Two-electron density-matrix bounds for CHNO₃ (SMILES O=C[N+](=O)[O-]) with C–N at 3.1 Å, (10e, 9o)

The model geometry is planar Cs, with these bond lengths in Å: C–O1 1.18; C–N 1.53; N–O2 1.21; N–O3 1.20; C–H 1.10. Angles: O1–C–N 121°, O2–N–C 115°, O3–N–C 117°, H–C–N 110°. Dihedral: O1–C–N–O2 180°. From there C–N is set to 3.1 Å, the pieces moving rigidly. H is the Coulomb Hamiltonian of 10 electrons in the 9 natural orbitals of a ¹A′ CASSCF/6-31G solution, with 14 inner orbitals (14 a′) kept full. This finite model is defined by its integrals in double precision, and its lower bounds say nothing about the continuum.

Orbitals (Cs labels; main atomic weights):
1 (a″): π(N–O); N 2p 54%, O2 2p 25%
2 (a′): σ(C–H); H 1s 40%, C 2s 30%
3 (a″): π(C–O1); O1 2p 64%, C 2p 36%
4 (a″): nonbonding π; O3 2p 51%, O2 2p 49%
5 (a′): σ(C–N); C 2p 27%, N 2p 23%, O2/O3 2p 22%
6 (a′): σ*(C–N); C 2p 30%, O2/O3 2p 20%, N 2p 19%
7 (a″): π*(N–O); N 2p 45%, O3 2p 26%
8 (a″): π*(C–O1); C 2p 63%, O1 2p 36%
9 (a′): σ*(C–H); H 1s 52%, C 2p 28%

The determinant Φ with occupations |222220000⟩ lies at −316.9435 hartree. E is H's lowest singlet eigenvalue, in millihartree (mEh) from there, and −E will be called the correlation energy. How closely does each positivity condition bound E, and what does it forbid?

Energy bounds are rounded outwards (lower ones down, upper ones up). The gaps and percentages that follow come from the printed numbers, and are rounded down where marked ≥.

⟨H⟩ is linear in the one- and two-electron density matrices (the moments), so its minimum under conditions that every state obeys is a lower bound, here certified in interval arithmetic. The minimizing moments are called the optimum. With annihilators a, occupations n = a†a and their total N, ⟨B†B⟩ ≥ 0 for any linear combination B of monomials aa (D), a†a† (Q) or a†a (G). For aaa (T1) or a†aa (T2), the three-electron terms cancel in ⟨B†B + BB†⟩ ≥ 0. The moments are spin-invariant, and obey the sum rules ⟨X(N − 10)⟩ = ⟨XS_z⟩ = 0 for X = 1 or a†a. So the 10 electrons form 15 singlet and 30 triplet pairs, and the 8 holes 10 and 18. The 906 distinct moments fill blocks of these sizes.
operators | A′ | A″
D, Q, spin 0 | 25 | 20
D, Q, spin 1 | 16 | 20
G, spin 0 | 41 | 40
G, spin 1 | 41 | 40
T1, spin 1/2 | 120 | 120
T1, spin 3/2 | 44 | 40
T2, spin 1/2 | 364 | 365
T2, spin 3/2 | 164 | 160

H couples Φ by V = 177 mEh to a function with occupations |222202000⟩ that lies Δ = 121 above it, so those two alone reach about Δ/2 − √(V² + Δ²/4) = −127. Full CI (2,676 ¹A′ functions) gives a state Ψ with the leading weights |222220000⟩ 0.593, |222202000⟩ 0.297, |222020200⟩ 0.031, |220220020⟩ 0.025, |222002200⟩ 0.015, |220202020⟩ 0.012 and occupations 1.982, 1.981, 1.915, 1.901, 1.331, 0.669, 0.116, 0.086, 0.018. With such a weight, Φ may lie well above the Hartree–Fock determinant, which would make relative gaps look smaller. Ψ proves E ≤ −239.677 and is numerically exact, so a lower bound's gap to that is its own slack. Among cheaper upper bounds, CISD (121 functions) gives −197, CISDT (541 functions) gives −200 and CISDTQ (1,395 functions) gives −237.2.

In the ladder, Pauli caps each spin orbital at one electron. An eigenvalue is the least value of a condition's mean square over B with coefficients of norm 1, and the last column has those below −10⁻⁵ of the next two conditions, at each optimum.
conditions | E ≥ | gap | gap over −E | seconds | eigenvalues
D | −8142 | 7902.323 | 3297% | 0.4 | Q −4.0, G −20
D+Pauli | −6192 | 5952.323 | 2483% | 0.4 | Q −1.0, G −7.6
DQ | −1897 | 1657.323 | 691% | 0.6 | G −3.0, T1 −0.50
DG | −292.9 | 53.223 | 22% | 0.5 | Q −0.18, T1 −0.18
DQG | −255.30 | 15.623 | 6.5% | 0.5 | T1 −0.034, T2 −0.041
DQG+T1 | −244.58 | 4.903 | 2.0% | 1.2 | T2 −0.0090
DQG+T2 | −239.967 | 0.290 | 0.12% | 11 | T1 −0.00032
DQG+T1+T2 | −239.937 | 0.260 | 0.11% | 13 | –

D alone lets orbital 1 [π(N–O)] hold 4.89 electrons, and Pauli closes 25% of the D gap.

The D+Pauli optimum violates Q, for example on orbital 1 [π(N–O)]. For B = a†₁↑a†₁↓, B†B = (1−n₁↑)(1−n₁↓) = 1 − n₁↑ − n₁↓ + n₁↑n₁↓ has the mean 0.008 in Ψ, but −0.999 in that optimum. In all, Q closes 72% of the D+Pauli gap. Imposing this inequality alone gives E ≥ −5931, or 6.1% of the gain from Q.

The DQ optimum violates G, for example on orbitals 4 [nonbonding π] and 9 [σ*(C–H)]. For B = a†₄↑a₉↓, B†B = (1−n₄↑)n₉↓ = n₉↓ − n₄↑n₉↓ has the rounded mean 0.000 in Ψ, but −0.842 in that optimum. In all, G closes 99.1% of the DQ gap. Imposing this inequality alone gains next to nothing. All of G on these 2 orbitals gains next to nothing.

The DG optimum violates Q, for example on orbitals 2 [σ(C–H)], 5 [σ(C–N)] and 6 [σ*(C–N)]. Take B₁ = a†₆↑a†₆↓, B₂ = a†₅↑a†₅↓ and B₃ = a†₂↑a†₂↓.
rounded mean of | Ψ | DG
B₁†B₁ = (1−n₆↑)(1−n₆↓) = 1 − n₆↑ − n₆↓ + n₆↑n₆↓ | 0.662 | 0.583
B₂†B₂ = (1−n₅↑)(1−n₅↓) = 1 − n₅↑ − n₅↓ + n₅↑n₅↓ | 0.331 | 0.254
B₃†B₃ = (1−n₂↑)(1−n₂↓) = 1 − n₂↑ − n₂↓ + n₂↑n₂↓ | 0.008 | 0.015
B₁†B₂ = a₆↓a₆↑a†₅↑a†₅↓ = a†₅↑a†₅↓a₆↓a₆↑ | −0.467 | −0.391
B₁†B₃ = a₆↓a₆↑a†₂↑a†₂↓ = a†₂↑a†₂↓a₆↓a₆↑ | −0.007 | −0.074
B₂†B₃ = a₅↓a₅↑a†₂↑a†₂↓ = a†₂↑a†₂↓a₅↓a₅↑ | 0.005 | −0.015
For B = B₁ + B₂ + B₃, the last column gives ⟨B†B⟩ = 0.583 + 0.254 + 0.015 − 2×0.391 − 2×0.074 − 2×0.015 = −0.108, against 0.063 in Ψ. In all, Q closes 71% of the DG gap. Imposing this 3×3 block alone gives E ≥ −292.7, or 0.5% of the gain from Q. All of Q on these 3 orbitals gives E ≥ −288.1, or 13% of that gain.

The DQG optimum violates T1, for example on orbitals 4 [nonbonding π], 5 [σ(C–N)] and 7 [π*(N–O)]. For B = a₇↓a₅↑a₄↑ (braces are anticommutators), {B†, B} = n₄↑n₅↑n₇↓ + (1−n₄↑)(1−n₅↑)(1−n₇↓) = 1 − n₄↑ − n₅↑ − n₇↓ + n₄↑n₅↑ + n₄↑n₇↓ + n₅↑n₇↓ has the mean 0.006 in Ψ, but −0.016 in that optimum. In all, T1 closes 69% of the DQG gap. Imposing this inequality alone gives E ≥ −254.52, or 7.3% of the gain from T1. All of T1 on these 3 orbitals gives E ≥ −254.47, or 7.7% of that gain.

The DQG optimum violates T2, for example on orbitals 4 [nonbonding π], 6 [σ*(C–N)] and 7 [π*(N–O)]. For B = a†₆↓a₇↑a₄↑, {B†, B} = n₄↑(1−n₆↓)n₇↑ + (1−n₄↑)n₆↓(1−n₇↑) = n₆↓ − n₄↑n₆↓ + n₄↑n₇↑ − n₆↓n₇↑ has the mean 0.006 in Ψ, but −0.018 in that optimum. In all, T2 closes 98% of the DQG gap. Imposing this inequality alone gives E ≥ −254.79, or 3.3% of the gain from T2. All of T2 on these 3 orbitals gives E ≥ −254.70, or 3.9% of that gain.

The DQG+T1 optimum violates T2, for example on orbitals 1 [π(N–O)], 4 [nonbonding π] and 7 [π*(N–O)]. Take B₁ = a†₇↑a₄↑a₁↑ and B₂ = a†₄↓a₇↓a₁↑.
rounded mean of | Ψ | DQG+T1
{B₁†, B₁} = n₁↑n₄↑(1−n₇↑) + (1−n₁↑)(1−n₄↑)n₇↑ = n₇↑ + n₁↑n₄↑ − n₁↑n₇↑ − n₄↑n₇↑ | 0.9413 | 0.9363
{B₂†, B₂} = n₁↑(1−n₄↓)n₇↓ + (1−n₁↑)n₄↓(1−n₇↓) | 0.0496 | 0.0468
{B₁†, B₂} = [n₁↑ + (1−n₁↑)]a†₄↑a†₄↓a₇↓a₇↑ = a†₄↑a†₄↓a₇↓a₇↑ | −0.2152 | −0.2146
In the last column the cross term's size exceeds the Cauchy–Schwarz limit √(0.9363×0.0468) = 0.2093. For B = B₁ + 4B₂, ⟨B†B + BB†⟩ = 0.9363 + 16×0.0468 − 8×0.2146 = −0.0317, against 0.0133 in Ψ. In all, T2 closes 95% of the DQG+T1 gap. Imposing this 2×2 block alone gives E ≥ −244.09, or 11% of the gain from T2. All of T2 on these 3 orbitals gives E ≥ −243.82, or 16% of that gain.

The optima's moments, here and above, are uncertified. In this selection, n with no arrow counts both spins.
rounded mean of | Ψ | DQG+T1+T2 | DQG+T1 | DQG | DQ
n₁ | 1.982 | 1.982 | 1.975 | 1.967 | 1.002
n₂ | 1.981 | 1.981 | 1.978 | 1.973 | 1.003
n₃ | 1.915 | 1.915 | 1.908 | 1.905 | 1.960
n₄ | 1.901 | 1.901 | 1.885 | 1.874 | 1.000
n₅ | 1.331 | 1.332 | 1.343 | 1.363 | 1.002
n₆ | 0.669 | 0.668 | 0.681 | 0.671 | 1.001
n₇ | 0.116 | 0.117 | 0.121 | 0.125 | 1.000
n₈ | 0.086 | 0.087 | 0.090 | 0.098 | 1.034
n₉ | 0.018 | 0.018 | 0.019 | 0.024 | 0.997
a†₆↑a†₆↓a₅↓a₅↑ | −0.467 | −0.466 | −0.449 | −0.430 | −0.052
a†₇↑a†₇↓a₄↓a₄↑ | −0.215 | −0.215 | −0.215 | −0.216 | 0.000
a†₈↑a†₈↓a₃↓a₃↑ | −0.194 | −0.194 | −0.195 | −0.200 | 0.000

So −239.937 ≤ E ≤ −239.677. CISD provably holds at least 197/255.30 ≥ 77.1% of the correlation energy by DQG, and 197/239.937 ≥ 82.1% by DQG+T1+T2.